Free energy of a lattice gas with plaquette interactions

Each site of the infinite square lattice is empty (0) or occupied (1). Every 2×2 block has Boltzmann weight 1 with no particle, just a diagonal pair or three particles; 2 with one particle; and is otherwise forbidden. Bound κ = lim Z^(1/N), where Z sums these weights on a rectangle of N sites with free boundaries. The free energy per site is −kT ln κ.

Bounds are rounded outwards (lower ones down, upper ones up). Gaps and percentages come from the printed numbers.

Let λₙ and μₙ be the growth factors of Z per row on an open strip and on a cylinder, with rows of n sites. Building Z column by column instead uses a matrix S that is symmetric, because the weights are mirror symmetric. Rayleigh's principle for S, with half of a strip as trial vector, gives κ^(n−m) ≥ λₙ/λₘ for odd m < n, and tr Sⁿ gives κⁿ ≤ μₙ for even n (Calkin–Wilf).

Each growth factor is the top eigenvalue of a transfer matrix T. Rows equivalent under spatial symmetry form one class. Entry (i, j) sums the weights of all rows of class j that can follow one of class i. Rows that are forbidden, or that nothing can follow, are left out.

Strip of 1, on 0, 1: T = [1 1; 1 1], so λ₁ = 2.
Strip of 2, on 00, 01, 11: T = [1 4 0; 2 1 1; 0 2 0] has the characteristic factor x³ − 2x² − 9x + 2, so λ₂ ≈ 4.0839.
Cylinder of 2, joined both ways round, on 00, 01, 11: T = [1 8 0; 4 1 1; 0 2 0] has the characteristic factor x³ − 2x² − 33x + 2, so μ₂ ≈ 6.8057.
Strip of 3, on 000, 001, 010, 011, 101, 111: T = [1 4 4 0 4 0; 2 4 2 2 0 0; 4 4 0 0 1 1; 0 2 0 1 1 0; 4 0 1 2 0 1; 0 0 1 0 1 0] maps (42, 31, 34, 10, 24, 6) to (398, 296, 322, 96, 228, 58), so 322/34 ≤ λ₃ ≤ 58/6. Numerically, λ₃ ≈ 9.5078.
Cylinder of 3, on 000, 001, 011: T = [1 12 0; 4 8 0; 0 0 2] has the characteristic factor x² − 9x − 40, so μ₃ = (9 + √241)/2 ≈ 12.262.
Strip of 4, on 0000, 0001, 0010, 0011, 0101, 0110, 0111, 1001, 1011, 1111: T = [1 4 8 0 16 0 0 4 0 0; 2 4 10 2 4 0 0 0 4 0; 4 10 4 0 2 0 2 4 0 0; 0 2 0 0 2 2 0 4 0 0; 8 4 2 2 1 0 1 0 1 1; 0 0 0 4 0 0 0 0 2 0; 0 0 2 0 1 0 0 0 1 0; 4 0 8 8 0 0 0 0 0 0; 0 4 0 0 1 1 1 0 1 0; 0 0 0 0 2 0 0 0 0 0] maps (18, 13, 15, 4, 11, 1, 2, 10, 3, 1) to (406, 302, 328, 90, 251, 22, 44, 224, 69, 22), so 328/15 ≤ λ₄ ≤ 302/13. Numerically, λ₄ ≈ 22.544.
Cylinder of 4, on 0000, 0001, 0011, 0101, 0111, 1111: T = [1 16 0 32 0 0; 4 24 0 4 4 0; 0 0 8 0 0 0; 16 8 0 1 2 1; 0 4 0 1 1 0; 0 0 0 2 0 0] has the characteristic factor x⁵ − 27x⁴ − 553x³ + 10941x² − 3978x − 112, so μ₄ ≈ 33.894.
Cylinder of 6, on 000000, 000001, 000011, 000101, 000111, 001001, 001011, 001111, 010101, 010111, 011011, 011111, 111111: T = [1 24 0 96 0 48 0 0 128 0 0 0 0; 4 56 0 100 4 32 0 0 16 16 0 0 0; 0 0 8 0 0 0 40 0 0 0 0 0 0; 16 100 0 24 8 16 0 0 4 8 0 4 0; 0 4 0 8 0 16 0 0 4 0 4 0 0; 16 64 0 32 32 32 0 0 0 0 0 0 0; 0 0 20 0 0 0 12 4 0 0 0 0 0; 0 0 0 0 0 0 8 0 0 0 0 0 0; 64 48 0 12 12 0 0 0 1 3 0 3 1; 0 16 0 8 0 0 0 0 1 1 1 1 0; 0 0 0 0 8 0 0 0 0 2 2 0 0; 0 0 0 4 0 0 0 0 1 1 0 0 0; 0 0 0 0 0 0 0 0 2 0 0 0 0], so μ₆ ≈ 186.01.

Each eigenvalue lies between a Rayleigh quotient and the largest ratio (Tv)ᵢ/vᵢ of a positive vector (Collatz–Wielandt), and what follows uses those enclosures unrounded, or the exact values. The table skips some odd n, takes the best m, and gives the least gap so far in ln κ over the estimated entropy, Δ ≈ 0.36 per site.
n | m | κ ≥ | κ ≤ | gap/Δ | time
2 | 1 | 2.0419 | 2.6088 | 68% | <0.01 s
3 | 1 | 2.1803 | – | 50% | <0.01 s
4 | 3 | 2.3711 | 2.4129 | 4.9% | <0.01 s
5 | 3 | 2.3766 | – | 4.2% | <0.01 s
6 | 5 | 2.3833 | 2.3893 | 0.70% | <0.01 s
8 | 7 | 2.3840 | 2.3852 | 0.14% | <0.01 s
10 | 9 | 2.38409 | 2.38437 | 0.033% | 0.01 s
12 | 9 | 2.384116 | 2.384180 | 0.0075% | 0.03 s
14 | 11 | 2.384121 | 2.384138 | 0.0020% | 0.2 s
15 | 13 | 2.3841228 | – | 0.0018% | 0.2 s
16 | 13 | 2.3841227 | 2.3841270 | 0.00049% | 0.9 s

Parity matters here: λ₇/λ₆ = 2.384170 exceeds κ and μ₃^(1/3) = 2.306 is below κ. In ln κ, the row n = 4 lies 1.5% of Δ below the best lower bound and 3.3% above the best upper one, whereas the naive λ₄^(1/4) = 2.179 lies 25% below the lower.

Altogether 2.3841228 ≤ κ ≤ 2.3841270, so 0.8688312 ≤ ln κ ≤ 0.8688331. Averaging each interaction independently, like Pauling, gives κ ≈ 2 × 15/16 = 1.8750, whose logarithm lies 67% of Δ below the lower bound.